The order of 3 forms of GeH₂O, by two-sided energy bounds

A. H₂GeO is planar (yz), with Ge–O in that order along the twofold axis z. It has Ge–H = 1.55 Å, Ge–O = 1.64 Å and ∠HGeO = 123°. Its state is the lowest ¹A₁ in C₂v, from 10a₁² 4b₂² 11a₁² 4b₁² 5b₂².
B. HGeOH is a chain H–Ge–O–H′ with dihedral angle τ (0° is cis), with z pointing from Ge to O and H in the yz plane on the +y side. It has Ge–H = 1.63 Å, Ge–O = 1.80 Å, O–H′ = 0.97 Å, ∠HGeO = 96°, ∠H′OGe = 115° and τ = 0°. Its state is the lowest ¹A′ in Cs, from 13a′² 14a′² 5a″² 15a′² 16a′².
C. HGeOH is a chain H–Ge–O–H′ with dihedral angle τ (0° is cis), with z pointing from Ge to O and H in the yz plane on the +y side. It has Ge–H = 1.61 Å, Ge–O = 1.80 Å, O–H′ = 0.97 Å, ∠HGeO = 93°, ∠H′OGe = 111° and τ = 180°. Its state is the lowest ¹A′ in Cs, from 13a′² 14a′² 15a′² 5a″² 16a′².

At each geometry Ĥ is the Coulomb Hamiltonian of 10 electrons (32 more are frozen) in 9 orbitals: the highest occupied orbitals of restricted Hartree–Fock in cc-pVTZ, and the virtual combinations that complete the STO-3G space by largest overlap. Its rounded integrals define a finite-basis problem, not the continuum one. Bound the energy differences, in mEh, from k Lanczos steps on each Hartree–Fock (HF) determinant. Bounds are rounded outwards. Widths are taken from the printed bounds; other table entries, intermediate steps and diagnostics use unrounded values.

As exceptions, Ritz differences, bounds on differences and percentages based on them come from bounds that are already rounded.

Count each spectrum from its own HF energy (−2151.402 Eh for A), so that the first Lanczos element is a₁ = 0. Later diagonal elements are a_k, and off-diagonal ones b_k. β is the second level rounded down, proved by an untimed Cholesky factorization of the whole matrix with its lowest state lifted. Percentages are the largest uncertified weights of excitations.
form | HF energy | states | second level | β | largest part of b₁² | b₁ | a₂ | b₂
A | 0 | 1408 | 74% 4b₁ → 5b₁ | 193 | 12% 11a₁ 4b₁ → 5b₁ 13a₁ | 312.79 | 1402.85 | 760.43
B | −55.74949 | 2744 | 82% 5a″ → 6a″ | 238 | 11% 13a′² → 19a′² | 283.54 | 1539.00 | 662.53
C | −55.46111 | 2744 | 79% 5a″ → 6a″ | 235 | 10% 13a′² → 19a′² | 285.03 | 1537.30 | 661.40

The lowest Ritz value U is an upper bound, and Temple's U − σ²/(β − U) a lower one. Lehmann's, the best from the same moments, is the lowest level after adding the diagonal element that makes β an eigenvalue. Take k = 2. For C, U = 1537.30/2 − √(1537.30²/4 + 285.03²) ≈ −51.15, with the residual σ = 661.40×51.15/√(285.03² + 51.15²) = 116.83, so Temple gives −51.15 − 116.83²/286.15 ≈ −98.9. Lehmann's extra element is 235 + 661.40²/(1537.30 − 235 + 285.03²/235) = 500.4, which gives −91.4. For B, U = 1539.00/2 − √(1539.00²/4 + 283.54²) ≈ −50.58, with the residual σ = 662.53×50.58/√(283.54² + 50.58²) = 116.35, so Temple gives −50.58 − 116.35²/288.58 ≈ −97.5. Lehmann's extra element is 238 + 662.53²/(1539.00 − 238 + 283.54²/238) = 505.8, which gives −90.1.

To enclose the difference between B and C (uncertified, 0.3231), start from that of the HF energies, add a bound on the first one's correlation energy, and subtract the opposite bound on the second's. The correlation energies shown use Lehmann's bound:
k | ms | correlation, C | correlation, B | Ritz difference (no bound) | Temple | Lehmann | width/difference
1 | 16 | [−345.8, 0] | [−337.8, 0] | −0.3 | [−338.1, 345.6] | [−338.1, 345.6] | 2100
2 | 35 | [−91.4, −51.1] | [−90.1, −50.5] | 0.3 | [−46.7, 48.2] | [−39.3, 40.7] | 250
3 | 55 | [−69.6, −57.4] | [−68.9, −56.8] | 0.31 | [−18.8, 19.6] | [−11.8, 12.6] | 76
4 | 71 | [−64.4, −59.6] | [−63.7, −59.0] | 0.31 | [−8.5, 9.3] | [−4.4, 5.2] | 30
6 | 110 | [−61.77, −60.82] | [−61.14, −60.20] | 0.33 | [−2.02, 2.75] | [−0.61, 1.29] | 5.9
8 | 140 | [−61.41, −61.18] | [−60.80, −60.56] | 0.33 | [−0.40, 1.02] | [0.09, 0.57] | 1.5
10 | 170 | [−61.330, −61.280] | [−60.721, −60.668] | 0.32 | [0.144, 0.477] | [0.270, 0.374] | 0.32
12 | 210 | [−61.318, −61.305] | [−60.707, −60.694] | 0.32 | [0.285, 0.366] | [0.309, 0.336] | 0.084
16 | 290 | [−61.314, −61.313] | [−60.703, −60.701] | 0.32 | [0.320, 0.327] | [0.321, 0.325] | 0.012

Against the uncertified −61.31 and −60.70, the printed upper bounds at k = 4 are off by 1.71 and 1.7, which cancel to 0.01 in their difference. In the enclosure they add, along with Lehmann's 3.09 and 3, to 9.5 before its own rounding. The first row to prove that B lies above C is k = 8. Hartree–Fock has them the other way round, by 0.3.

form | largest weights (uncertified) | correlation, k = 16 | above C | kJ/mol | CCSD(T), kJ/mol
A | 92% RHF and 1.6% 4b₁² → 5b₁² | [−81.548, −81.546] | [35.226, 35.230] | [92.48, 92.50] | 108.6
B | 94% RHF | [−60.703, −60.701] | [0.321, 0.325] | [0.84, 0.86] | 0.6
C | 94% RHF | [−61.314, −61.313] | 0 | 0 | 0

No other symmetry of the same spin in this space falls below these bounds. The last column, uncertified, correlates the valence electrons in all of cc-pVTZ. It puts B 29% below the middle of its interval, an effect of the small space that the bounds do not cover.